56 electrons in a three-dimensional parabolic dot

N = 56 electrons have H = Σ½(pᵢ² + rᵢ²) + ΣV(rᵢⱼ) on ℝ³, in oscillator units, with V = 4/r for each of 1540 pair distances r. This is Hooke's atom with ω = 1/16 in atomic units. E is the ground-state energy.

Bounds are rounded outwards (lower ones down, upper ones up), and the constants in the tangent and Onsager bounds in the safe direction. Gaps come from the printed numbers.

Filling shells gives 2 × 1.5 + 6 × 2.5 + 12 × 3.5 + 20 × 4.5 + 16 × 5.5 = 238 for V = 0, of which 236.5 is internal. Keeping fractions x of the internal kinetic energy and y of the trap leaves 236.5√(xy).

Tangent: convexity in r² gives 1/r ≥ 3/(2 × 6.2) − r²/(2 × 6.2³). Over 1540 pairs that uses 56 × 4/6.2³ ≤ 0.9398812 of the trap, so E ≥ 1.5 + 236.5√0.0601188 + 9240/6.2, at least 1549.81.

Pairs: give them 0.7 of the kinetic energy and 0.98 of the trap, as 1.4p²/56 + 0.98r²/112 + 4/r each. Its levels are certified to be at least 1.0070 if even and 1.0084 if odd, and the Young diagram [2²⁸] allows the most even pairs, (1540 − 728)/2 = 406. So E ≥ 1.5 + 236.5√(0.3 × 0.02) + 406 × 1.0070 + 1134 × 1.0084 ≥ 1572.18. Giving them everything, as Hall and Post do, yields 1573.02, which is better.

Onsager: centre a countercharge 56 on the centre of mass, ρ = 0, filling a ball of radius 6.15. Its potential is at least 84(1 − ρ²/113.4675)/6.15, and its self-energy is 1881.6/6.15. Spreading each electron in a ball of radius 6.15/∛56 costs at most 0.9∛56/6.15. As field energy is positive, ΣV + 0.9629920 × ½Σρᵢ² ≥ 4 × (458.92682 − 31.35341) up to rounding, so E ≥ 1.5 + 236.5√0.0370080 + 1710.29364, at least 1757.29.

From above, average the C(30, 16) determinants of least quanta at internal frequency Ω. By relative quanta q, with 1/r in units of √(Ω/2π):
q | pairs | ⟨1/r⟩ | product
0 | 37303/464 | 2 | 160.789
1 | 47565/116 | 4/3 | 546.724
2 | 9303/58 | 7/6 | 187.129
3 | 25935/58 | 1 | 447.155
4 | 27265/232 | 11/12 | 107.728
5 | 26901/116 | 5/6 | 193.254
6 | 2401/58 | 25/32 | 32.341
7 | 1386/29 | 35/48 | 34.849
8 | 1575/464 | 133/192 | 2.351
The sum is 1712.320, so the energy is 1.5 + 118.25(Ω + 1/Ω) + 2732.467√Ω, and Ω = 0.19 gives E ≤ 1837.40.

Relative to the shift 1837.40 − 238, the gaps are 18% for the tangent, 17% for pairs and 5.0% for Onsager, so 1757.29 ≤ E ≤ 1837.40.

For other N:
N | free | tangent point | tangent bound | radius | Onsager | Ω | upper
28 | 96 | 4.95 | 485.83 | 4.95 | 535.99 | 0.24 | 572.01
55 | 232.5 | 6.15 | 1504.06 | 6.1 | 1703.81 | 0.19 | 1782.73
57 | 243.5 | 6.2 | 1596.39 | 6.2 | 1811.02 | 0.19 | 1892.74
112 | 588 | 7.75 | 4927.55 | 7.7 | 5694.00 | 0.15 | 5870.72